Bounding an observable with 2-RDM conditions: 4 electrons in 5 orbitals of TiNCl₂⁻

TiNCl₂⁻, trigonal planar at the metal. It lies in the yz plane. Bond lengths in Å: Ti–N 1.62. We keep 4 electrons in 5 localized RHF/def2-SVP orbitals, and freeze the other 60. Filled in the mean field: 1 = σ(Ti–N), 2 = πy(Ti–N). Empty: 3 = dxy(Ti), 4 = πy*(Ti–N), 5 = σ*(Ti–N).

H = Σ h_pq E_pq + ½ Σ (pq|rs)(E_pq E_rs − δ_qr E_ps), where E_pq = a_p†a_q + b_p†b_q, and a and b annihilate up and down electrons. Our bounds are for this finite model, defined by these rounded integrals, with h_pq = h_qp, (pq|rs) = (qp|rs) = (rs|pq) and all others zero. All energies are in millihartree.
h11 = −1999, h22 = −1664, h33 = −1235, h44 = −1284, h55 = −1315, h15 = 212, h24 = 105
(11|11) = 647, (11|22) = 505, (11|33) = 446, (11|44) = 504, (11|55) = 556, (22|22) = 512, (22|33) = 350, (22|44) = 435, (22|55) = 441, (33|33) = 628, (33|44) = 523, (33|55) = 487, (44|44) = 551, (44|55) = 514, (55|55) = 549
(12|12) = 36, (13|13) = 9, (14|14) = 12, (15|15) = 167, (23|23) = 7, (24|24) = 120, (25|25) = 15, (34|34) = 19, (35|35) = 16, (45|45) = 15
(11|15) = −58, (11|24) = −16, (22|15) = −86, (22|24) = −77, (33|15) = 128, (33|24) = 119, (44|15) = 59, (44|24) = 55, (55|15) = 24, (55|24) = 27
(12|14) = −5, (12|25) = −18, (12|45) = 14, (13|35) = 11, (14|25) = 10, (14|45) = 2, (15|24) = 117, (23|34) = 10, (25|45) = −3

We want two-sided bounds on A = E42, the one-electron density matrix element between πy(Ti–N) and πy*(Ti–N), in the lowest singlet. Which conditions matter for it? The variational 2-RDM (two-electron reduced density matrix) lower bound, or bootstrap, is a semidefinite program. Its unknowns are the one- and two-body moments (expectation values), and it minimizes ⟨H⟩ under conditions that the true state meets. The moments that it finds, the minimizer, need not be those of any state. They can be taken real, and averaged over spin rotations and the changes of orbitals' signs that leave H unchanged. We start with the sum rules ⟨N⟩ = 4, ⟨E_pq N⟩ = 4⟨E_pq⟩ and ⟨S²⟩ = 0, and with ⟨O†O⟩ ≥ 0 for every O that removes two electrons (the P condition), adds two (Q) or moves one (G). To bound A, we minimize ⟨A⟩ or ⟨−A⟩ instead, with the ceiling ⟨H⟩ ≤ −4292.38, which is just above the energy of CI in the configurations 22000, 11011, 20020, 02002, 21010, 10021, 00022, 01012, 20002, 02020, 20200 and 02200. We build several such CI states with the help of the exact eigenvector, and pick one with a small error. At each step we try further conditions, going on to larger ones, up to a limit, if none gains much. We shortlist them by their results, and from that list keep the cheapest that narrows the range at least half as much as the best. Tables also give the gain in the energy bound.

For orbital 1, say, α1 = a1†a1, β1 = b1†b1, α1′ = 1 − α1, n1 = E11, m1 = 2 − n1, S1 is its spin, and s1 projects on single occupation. A configuration lists the number of electrons in each orbital. We compare with a trial state, here the lowest singlet eigenvector, at −4292.424. Its main configurations, with their weights rounded down, are 22000 93.5%, 11011 2.6%, 20020 1.4%, 02002 1.3%, 21010 0.71%, 10021 0.09%. Numbers are computed in floating point unless they are called proved. Proved bounds are rounded outwards. Unproved energies and gains can be off by 1 in their last digit, as we round them so that they add up. Working uses the printed numbers, an expectation value given without working uses the unrounded moments, and a 0 may be a small number rounded.

The trial state has ⟨A⟩ = 0.0922. Adding λA to H, made Hermitian, would change its energy by λ⟨A⟩ − ½χλ² to second order, with χ = 2.08 per hartree. So actual states with a small extra energy g can shift ⟨A⟩ by about √(2χg). P, Q and G bound the energy by −4294.866, which is g = 2.486 below the ceiling, and that suggests a range of ±0.1017. Diagonalizing H + λA for all λ shows that actual singlet states within that g shift it by −0.1036 and +0.0995 at most.

Step 1. The range is −0.0070 to 0.1941, a width of 0.2011. We always look at the end that is further from the trial state's value. Here that is the upper end, the minimizer of ⟨−A⟩. We show a few of the moments, rounded, in units of 10⁻⁴. We mostly pick ones that differ a lot from the trial state's, or that A or a test below depends on.
moment | meaning | trial state | minimizer
m2 | holes in πy(Ti–N) | 679 | 964
n4 | electrons in πy*(Ti–N) | 674 | 959
m2n4 | holes in πy(Ti–N) times electrons in πy*(Ti–N) | 998 | 1340
S2·S4 | spin correlation of πy(Ti–N) and πy*(Ti–N) | −251 | −424
E42 | an electron from πy(Ti–N) to πy*(Ti–N) | 922 | 1941
E51 | an electron from σ(Ti–N) to σ*(Ti–N) | −338 | −851
E51E42 | electrons from σ(Ti–N) to σ*(Ti–N) and from πy(Ti–N) to πy*(Ti–N) | −3150 | −3429
Against the trial state, the minimizer changes the terms of H that move no electrons by +16.09. Among the others, it saves most on moving two electrons from σ(Ti–N) and πy(Ti–N) to πy*(Ti–N) and σ*(Ti–N) (−6.43), then an electron from σ(Ti–N) to σ*(Ti–N) (−4.23), then an electron from πy(Ti–N) to πy*(Ti–N) (−2.72).

In the first two steps we search separately for broken equations ⟨[H, E_pq]⟩ = 0, and may reserve a numbered test for one of them, even if other kinds of test promise more. To find the other numbered tests, we scan thousands of simple inequalities at the minimizer, and pick a few that it breaks, favouring short ones with a large estimated gain.

(1) An eigenstate's energy doesn't change to first order when πy*(Ti–N) is rotated into πy(Ti–N), so ⟨[H, E24]⟩ = 0. We write out the commutator's largest terms, with the moments as plain numbers, and add the others last.
⟨[H, E24]⟩ = ⟨−565 E42 − 145 E51E42 − 444 E51 − 132 E42² + 234 E51m2 + 234 E51n4 − 145 E51E24 + …⟩ = −565(0.1941) − 145(−0.3429) − 444(−0.0851) − 132(−0.2625) + 234(−0.0508) + 234(−0.0506) − 145(0.0773) + (−24.2) ≈ −46.65, which is impossible.

Erdahl's T1 condition is ⟨O†O + OO†⟩ ≥ 0 for any sum O of products of three annihilators. The three-body terms cancel. T2 is like T1, but for products of a creator followed by two annihilators. Braces limit O to some orbitals. Three sets in braces give the orbitals for each of O's three factors. Doublet or quartet limits O to that spin. A triangle inequality says that the probabilities of an occupation pattern on three spin orbitals and of its opposite have a nonnegative sum. The Brillouin conditions are ⟨[H, E_pq]⟩ = 0, which holds in any eigenstate.
A condition's cost is its number of Lagrange multipliers: one for an equation or inequality, and r(r + 1)/2 for each spin block with r rows, which makes 1000 for P, Q and G.
To search for good orbitals for a type of condition, we estimate the gains of many choices for the end that we look at, solve with up to three of the most promising, and list the best for that end. Other candidates may just take the orbitals of a numbered test. In all we solve with 14 conditions, and list 7.
condition | cost | energy gain | least ⟨A⟩ | greatest ⟨A⟩ | width
(1) alone | 1 | 0.000 | 0.0328 | 0.1564 | 0.1236
Brillouin conditions | 10 | 0.000 | 0.0600 | 0.1322 | 0.0722
T1 on {1,2,4} | 37 | 0.023 | −0.0067 | 0.1935 | 0.2002
T2 on {2,3} | 39 | 0.000 | −0.0070 | 0.1941 | 0.2011
T2 on {2,4}†{4}{1,5} | 46 | 0.164 | −0.0045 | 0.1907 | 0.1952
quartet T2 on {4,5}†{1,4,5}{2,4,5} | 78 | 0.222 | −0.0030 | 0.1896 | 0.1926
all triangle inequalities | 240 | 0.000 | −0.0070 | 0.1940 | 0.2010
The Brillouin conditions close 0% of the energy gap, but 64% of the range. We keep (1) alone.

Step 2. We look at the upper end, the minimizer of ⟨−A⟩. The unit is now 10⁻⁵.
moment | meaning | trial state | minimizer
n4 | electrons in πy*(Ti–N) | 6739 | 9366
S1·S5 | spin correlation of σ(Ti–N) and σ*(Ti–N) | −2014 | −2573
E42 | an electron from πy(Ti–N) to πy*(Ti–N) | 9215 | 15644
E51 | an electron from σ(Ti–N) to σ*(Ti–N) | −3384 | −11750
E51E42 | electrons from σ(Ti–N) to σ*(Ti–N) and from πy(Ti–N) to πy*(Ti–N) | −31497 | −34715

(2) An eigenstate's energy doesn't change to first order when σ(Ti–N) is rotated into σ*(Ti–N), so ⟨[H, E51]⟩ = 0.
⟨[H, E51]⟩ = ⟨820 E51 + 444 E42 + 82 E51² + 43 E51E42 + 154 m2 + 116 n4 − 164 S1·S5 + …⟩ = 820(−0.1175) + 444(0.15644) + 82(−0.21286) + 43(−0.34715) + 154(0.09414) + 116(0.09366) − 164(−0.02573) + (−16.037) ≈ −45.728, which is impossible.

(3) This tests the amplitude for moving two electrons from πy(Ti–N) and πy*(Ti–N) to σ(Ti–N) and σ*(Ti–N) with the T2 operators u = a4†a1a5, v = b4†b1a5 and w = b1†a1b2, writing (u,v) for ⟨u†v + vu†⟩.
(u,u) = ⟨α1α4′α5 + α1′α4α5′⟩ = ⟨α5 + α1′α4 − α1′α5 − α4α5⟩ = 3161 + 743 − 3120 − 707 = 77
(v,v) = ⟨β1β4′α5 + β1′β4α5′⟩ = ⟨α5 + β1′β4 − β1′α5 − β4α5⟩ = 3161 + 743 − 1404 − 1142 = 1358
(w,w) = ⟨α1β1′β2 + α1′β1β2′⟩ = ⟨β1′ − α1′β1′ + α1′β2′ − β1′β2′⟩ = 3159 − 1366 + 1144 − 710 = 2227
(u,v) = ⟨a1†b4†b1a4⟩ = −356
(u,w) = ⟨a5†b1†b2a4⟩ = −176
(v,w) = 0
For O = 9u + 2v + w, (O,O) = 81(77) + 4(1358) + 2227 + 36(−356) + 18(−176) + 4(0) = −2088, which is impossible. The trial state gives 764.

T2′ extends T2 by letting each of its two squares add its own single annihilators, on any of the same orbitals, to O. We can ask that a few orbitals have a positive reduced density matrix, with only the electron numbers and spins that the other orbitals can complete. Its higher moments are new unknowns, shared with any other condition on those orbitals. The stability condition is ⟨[O†, [H, O]]⟩ ≥ 0 for every combination O of the E_pq, which keeps N and S and so can't lower the energy.
We solve with 18 conditions, and list 10.
condition | cost | energy gain | least ⟨A⟩ | greatest ⟨A⟩ | width
(2) alone | 1 | 0.000 | 0.0600 | 0.1322 | 0.0722
Brillouin conditions | 10 | 0.000 | 0.0600 | 0.1322 | 0.0722
T1 on {1,2,4} | 37 | 0.023 | 0.0329 | 0.1560 | 0.1231
quartet T2 on {2,4,5} | 45 | 0.040 | 0.0330 | 0.1559 | 0.1229
T2 on {1,4}†{1}{2,5} | 46 | 0.039 | 0.0328 | 0.1560 | 0.1232
T2′ on {2,3} | 81 | 0.000 | 0.0328 | 0.1564 | 0.1236
density matrix of {2,4,5} | 91 | 0.111 | 0.0337 | 0.1546 | 0.1209
(3) for every choice of orbitals | 120 | 0.033 | 0.0329 | 0.1560 | 0.1231
all triangle inequalities | 240 | 0.000 | 0.0328 | 0.1564 | 0.1236
stability condition | 325 | 0.000 | 0.0344 | 0.1561 | 0.1217
We keep (2) alone.

Step 3. We look at the upper end, the minimizer of ⟨−A⟩.
moment | meaning | trial state | minimizer
m1 | holes in σ(Ti–N) | 5685 | 5547
m2 | holes in πy(Ti–N) | 6785 | 10262
n4 | electrons in πy*(Ti–N) | 6739 | 10215
E42 | an electron from πy(Ti–N) to πy*(Ti–N) | 9215 | 13225
E42² | a pair from πy(Ti–N) to πy*(Ti–N) | −24129 | −33225

(4) This tests the amplitude for moving two electrons from πy(Ti–N) and πy*(Ti–N) to σ(Ti–N) and σ*(Ti–N) with the T2 operators u = a2†a1a5, v = b2†b1a5 and w = b1†a1b4.
(u,u) = ⟨α1α2′α5 + α1′α2α5′⟩ = ⟨α1′ − α1′α2′ − α1′α5 + α2′α5⟩ = 2774 − 645 − 2735 + 680 = 74
(v,v) = ⟨β1β2′α5 + β1′β2α5′⟩ = ⟨β1′ − β1′β2′ − β1′α5 + β2′α5⟩ = 2774 − 645 − 1334 + 1028 = 1823
(w,w) = ⟨α1β1′β4 + α1′β1β4′⟩ = ⟨α1′ − α1′β1′ − α1′β4 + β1′β4⟩ = 2774 − 1301 − 1028 + 678 = 1123
(u,v) = ⟨a1†b2†b1a2⟩ = 422
(u,w) = ⟨a5†b1†b4a2⟩ = −116
(v,w) = 0
For O = 10u − 2v + w, (O,O) = 100(74) + 4(1823) + 1123 − 40(422) + 20(−116) − 4(0) = −3385, which is impossible. The trial state gives 1813.

(5) W = 5 S1·S5 − 3 S1·S4 vanishes unless σ(Ti–N) has an unpaired electron. If only orbital 5 has one too, W ≥ −15/4, and if only 4 has, W ≥ −¾. If both have, W is ½ in the quartet and −4 or 3 in the doublets. So W ≥ −4 s1.
⟨4 s1 + 5 S1·S5 − 3 S1·S4⟩ = 4(2945) + 5(−2101) − 3(525) = −300, which is impossible. The trial state gives 28.3.

We solve with 15 conditions, and list 10. From a long list like this one we also drop some at random, but never the best of all for that end.
condition | cost | energy gain | least ⟨A⟩ | greatest ⟨A⟩ | width
(4) alone | 1 | 0.010 | 0.0600 | 0.1316 | 0.0716
(5) alone | 1 | 0.017 | 0.0601 | 0.1319 | 0.0718
(4) with any coefficients | 6 | 0.016 | 0.0601 | 0.1314 | 0.0713
Brillouin conditions | 10 | 0.000 | 0.0600 | 0.1322 | 0.0722
density matrix of {1,4,5} | 91 | 0.122 | 0.0610 | 0.1307 | 0.0697
density matrices of {1,2,4}, {1,4,5} and {2,4,5} | 273 | 0.182 | 0.0615 | 0.1298 | 0.0683
T2′ on {2,4,5}†{2}{1,2,5} | 297 | 0.320 | 0.0603 | 0.1268 | 0.0665
quartet T2 on {1,2,4,5} | 300 | 0.307 | 0.0631 | 0.1286 | 0.0655
all of T1 | 875 | 0.309 | 0.0629 | 0.1286 | 0.0657
T2′ on {2,4,5}†{2,5}{1,2,4} | 981 | 0.680 | 0.0630 | 0.1220 | 0.0590
The Brillouin conditions close 0% of the energy gap, and 0% of the range. We keep quartet T2 on {1,2,4,5}.

Step 4. We look at the upper end, the minimizer of ⟨−A⟩. The unit is now 10⁻⁴.
moment | meaning | trial state | minimizer
m2 | holes in πy(Ti–N) | 679 | 990
n4 | electrons in πy*(Ti–N) | 674 | 985
E42 | an electron from πy(Ti–N) to πy*(Ti–N) | 922 | 1286
E42² | a pair from πy(Ti–N) to πy*(Ti–N) | −2413 | −3179
E51E42 | electrons from σ(Ti–N) to σ*(Ti–N) and from πy(Ti–N) to πy*(Ti–N) | −3150 | −3451

We solve with 15 conditions, and list 9.
condition | cost | energy gain | least ⟨A⟩ | greatest ⟨A⟩ | width
Brillouin conditions | 10 | 0.000 | 0.0631 | 0.1286 | 0.0655
T1 on {1,2,3} | 37 | 0.000 | 0.0631 | 0.1286 | 0.0655
density matrices of {1,2,3}, {1,2,4} and {1,2,5} | 273 | 0.085 | 0.0638 | 0.1275 | 0.0637
density matrices of {1,2,3}, {1,2,4}, {1,2,5} and {1,3,4} | 364 | 0.085 | 0.0638 | 0.1275 | 0.0637
T2 on {1,2,3} | 423 | 0.000 | 0.0631 | 0.1286 | 0.0655
T2 on {1,2,4,5}†{1,5}{1,4,5} | 606 | 0.088 | 0.0638 | 0.1271 | 0.0633
all of T1 | 875 | 0.012 | 0.0631 | 0.1285 | 0.0654
T2 on {1,2,4,5}†{1,4}{1,2,4,5} | 1386 | 0.530 | 0.0644 | 0.1210 | 0.0566
T2 on {1,2,4,5} | 2380 | 1.441 | 0.0738 | 0.1102 | 0.0364
We keep T2 on {1,2,4,5}.

Step 5. We look at the lower end, the minimizer of ⟨A⟩.
moment | meaning | trial state | minimizer
m2 | holes in πy(Ti–N) | 679 | 587
n4 | electrons in πy*(Ti–N) | 674 | 571
E42 | an electron from πy(Ti–N) to πy*(Ti–N) | 922 | 738
E51² | a pair from σ(Ti–N) to σ*(Ti–N) | −2253 | −2527
E21E54 | electrons from σ(Ti–N) to πy(Ti–N) and from πy*(Ti–N) to σ*(Ti–N) | −505 | −467

We solve with 7 conditions, and list 6.
condition | cost | energy gain | least ⟨A⟩ | greatest ⟨A⟩ | width
Brillouin conditions | 10 | 0.000 | 0.0738 | 0.1102 | 0.0364
quartet T1 | 55 | 0.000 | 0.0738 | 0.1102 | 0.0364
all triangle inequalities | 240 | 0.000 | 0.0738 | 0.1102 | 0.0364
stability condition | 325 | 0.000 | 0.0738 | 0.1102 | 0.0364
density matrix of {1,2,4,5} | 475 | 0.676 | 0.0869 | 0.0976 | 0.0107
all of T1 | 875 | 0.013 | 0.0738 | 0.1100 | 0.0362
We keep the density matrix of {1,2,4,5}.

For comparison, we add whole conditions to P, Q and G in place of ours.
condition | cost | energy gap | width | width with the Brillouin conditions too
all of T1 | 875 | 2.133 | 0.1883 | 0.0657
all of T2′ | 10455 | 0.634 | 0.1054 | 0.0344

For the conditions that we kept, the Lagrange multipliers write A and −A as constants plus terms with nonnegative expectation values (sum-of-squares certificates, too long to print). Rounding them and the trial state, checking in exact arithmetic and rounding the result outwards proves 0.0868 ≤ ⟨A⟩ ≤ 0.0976.